Testing a local energy with a kink for a quadratic-plus-quartic potential on the line

(a) A particle on the line has H = −d²/dx² + V with V = 4x⁴ + x²/4 (ħ²/2m = 1). E₀ is its lowest energy. It is claimed that ξ = exp(|x|/4 − x² − |x|³/9) has Hξ/ξ ≥ C = 9/5 for x ≠ 0, and hence that E₀ ≥ C. Check the argument and its conclusion.
(b) As in (a), with V = 4x⁴ + x²/2, ξ = exp(|x|/4 − x² − |x|³/6) and C = 31/16.
(c) As in (a), with V = 4x⁴ + 4x², ξ = exp(|x|/4 − 11x²/8 − |x|³/12) and C = 43/16.

Bounds are rounded outwards (lower ones down, upper ones up). Gaps and percentages come from the rounded numbers as printed.

(a) The ground state has no node, so work among even states. By symmetry all formulas are written for x > 0.

With W = −ξ′/ξ = x²/3 + 2x − 1/4 and U = V + W′ − W²,
  W′ = 2x/3 + 2 and W² = x⁴/9 + 4x³/3 + 23x²/6 − x + 1/16
  U = 35x⁴/9 − 4x³/3 − 43x²/12 + 5x/3 + 31/16
  U − 9/5 = 35x⁴/9 − 4x³/3 − 43x²/12 + 5x/3 + 11/80 = (x − 7/10)²(35x²/9 + 37x/9 + 4/15) + 23x/900 + 41/6000 ≥ 0
so the premise is right. But W jumps from 1/4 to −1/4 at the origin, which adds −(1/2)δ(x) to U. The argument proves only H + (1/2)δ(x) ≥ 9/5.

The state ψ = e^(−ax²/2) has ⟨xⁿ⁺²⟩/⟨xⁿ⟩ = (n + 1)/(2a), and kinetic energy a/2. So ⟨H⟩ = a/2 + 3/a² + 1/(8a), which has a minimum near a = 2.33, and a = 5/2 gives E₀ ≤ 5/4 + 12/25 + 1/20 = 89/50 = 1.78. That is less than C, so the conclusion is false.

A valid lower bound. For real W(x), integrating ‖ψ′ + Wψ‖² by parts gives H = A†A + U, with A = d/dx + W and U = V + W′ − W² (W(0) = 0 leaves no boundary term). As A†A ≥ 0, E₀ ≥ inf U, and a number lies under U if the difference can be written with no negative term. With W = bx² + ax, U = (4 − b²)x⁴ − 2abx³ + (1/4 − a²)x² + 2bx + a, and inf U is largest near a = 1.56 and b = 0.686. For W = 7x²/12 + 19x/12,
  W′ = 7x/6 + 19/12 and W² = 49x⁴/144 + 133x³/72 + 361x²/144
  U = 527x⁴/144 − 133x³/72 − 325x²/144 + 7x/6 + 19/12
  U − 3/2 = (x − 2/3)²(527x²/144 + 655x/216 + 23/144) + 31x/972 + 1/81 ≥ 0
so E₀ ≥ 3/2 = 1.5.

So 1.500 ≤ E₀ ≤ 1.780, a gap of 16% of the zero-point energy. Numerically (uncertified) E₀ ≈ 1.7397. On the same scale the lower bound misses it by 14%, and the upper by 2.3%. C = 1.8 lies above the numerical E₀ by 3.5% of that scale.

(b) With W = −ξ′/ξ = x²/2 + 2x − 1/4 and U = V + W′ − W²,
  W′ = x + 2 and W² = x⁴/4 + 2x³ + 15x²/4 − x + 1/16
  U = 15x⁴/4 − 2x³ − 13x²/4 + 2x + 31/16
  U − 31/16 = 15x⁴/4 − 2x³ − 13x²/4 + 2x = x(x − 3/4)²(15x/4 + 227/64) + (5/64)x(x − 1/4)² ≥ 0
so the premise is right. But W jumps from 1/4 to −1/4 at the origin, which adds −(1/2)δ(x) to U. The argument proves only H + (1/2)δ(x) ≥ 31/16.

The state ψ = e^(−ax²/2) has ⟨xⁿ⁺²⟩/⟨xⁿ⟩ = (n + 1)/(2a), and kinetic energy a/2. So ⟨H⟩ = a/2 + 3/a² + 1/(4a), which has a minimum near a = 2.36, and a = 5/2 gives E₀ ≤ 5/4 + 12/25 + 1/10 = 183/100 = 1.83. That is less than C, so the conclusion is false.

A valid lower bound. With W = bx² + ax, U = (4 − b²)x⁴ − 2abx³ + (1/2 − a²)x² + 2bx + a, and inf U is largest near a = 1.62 and b = 0.666. For W = 4x²/5 + 8x/5,
  W′ = 8x/5 + 8/5 and W² = 16x⁴/25 + 64x³/25 + 64x²/25
  U = 84x⁴/25 − 64x³/25 − 103x²/50 + 8x/5 + 8/5
  U − 8/5 = 84x⁴/25 − 64x³/25 − 103x²/50 + 8x/5 = x(x − 3/4)²(84x/25 + 539/260) + (529/1300)x(x − 95/92)² ≥ 0
so E₀ ≥ 8/5 = 1.6.

So 1.600 ≤ E₀ ≤ 1.830, a gap of 13% of the zero-point energy. Numerically (uncertified) E₀ ≈ 1.7952. On the same scale the lower bound misses it by 11%, and the upper by 1.9%. C = 1.9375 lies above the numerical E₀ by 7.9% of that scale.

(c) With W = −ξ′/ξ = x²/4 + 11x/4 − 1/4 and U = V + W′ − W²,
  W′ = x/2 + 11/4 and W² = x⁴/16 + 11x³/8 + 119x²/16 − 11x/8 + 1/16
  U = 63x⁴/16 − 11x³/8 − 55x²/16 + 15x/8 + 43/16
  U − 43/16 = 63x⁴/16 − 11x³/8 − 55x²/16 + 15x/8 = x(x − 2/3)²(63x/16 + 4959/1280) + (1/1280)x(x − 14)² ≥ 0
so the premise is right. But W jumps from 1/4 to −1/4 at the origin, which adds −(1/2)δ(x) to U. The argument proves only H + (1/2)δ(x) ≥ 43/16.

The state ψ = e^(−ax²/2) has ⟨xⁿ⁺²⟩/⟨xⁿ⟩ = (n + 1)/(2a), and kinetic energy a/2. So ⟨H⟩ = a/2 + 3/a² + 2/a, which has a minimum near a = 2.86, and a = 3 gives E₀ ≤ 3/2 + 1/3 + 2/3 = 5/2 = 2.5. That is less than C, so the conclusion is false.

A valid lower bound. With W = bx² + ax, U = (4 − b²)x⁴ − 2abx³ + (4 − a²)x² + 2bx + a, and inf U is largest near a = 2.36 and b = 0.464. For W = x²/2 + 19x/8,
  W′ = x + 19/8 and W² = x⁴/4 + 19x³/8 + 361x²/64
  U = 15x⁴/4 − 19x³/8 − 105x²/64 + x + 19/8
  U − 7/3 = 15x⁴/4 − 19x³/8 − 105x²/64 + x + 1/24 = x(x − 2/3)²(15x/4 + 21/8) + (1/6)(x − 1/2)² + 5x²/192 ≥ 0
so E₀ ≥ 7/3 > 2.333.

So 2.333 ≤ E₀ ≤ 2.500, a gap of 6.7% of the zero-point energy. Numerically (uncertified) E₀ ≈ 2.4837. On the same scale the lower bound misses it by 6.1%, and the upper by 0.66%. C = 2.6875 lies above the numerical E₀ by 8.2% of that scale.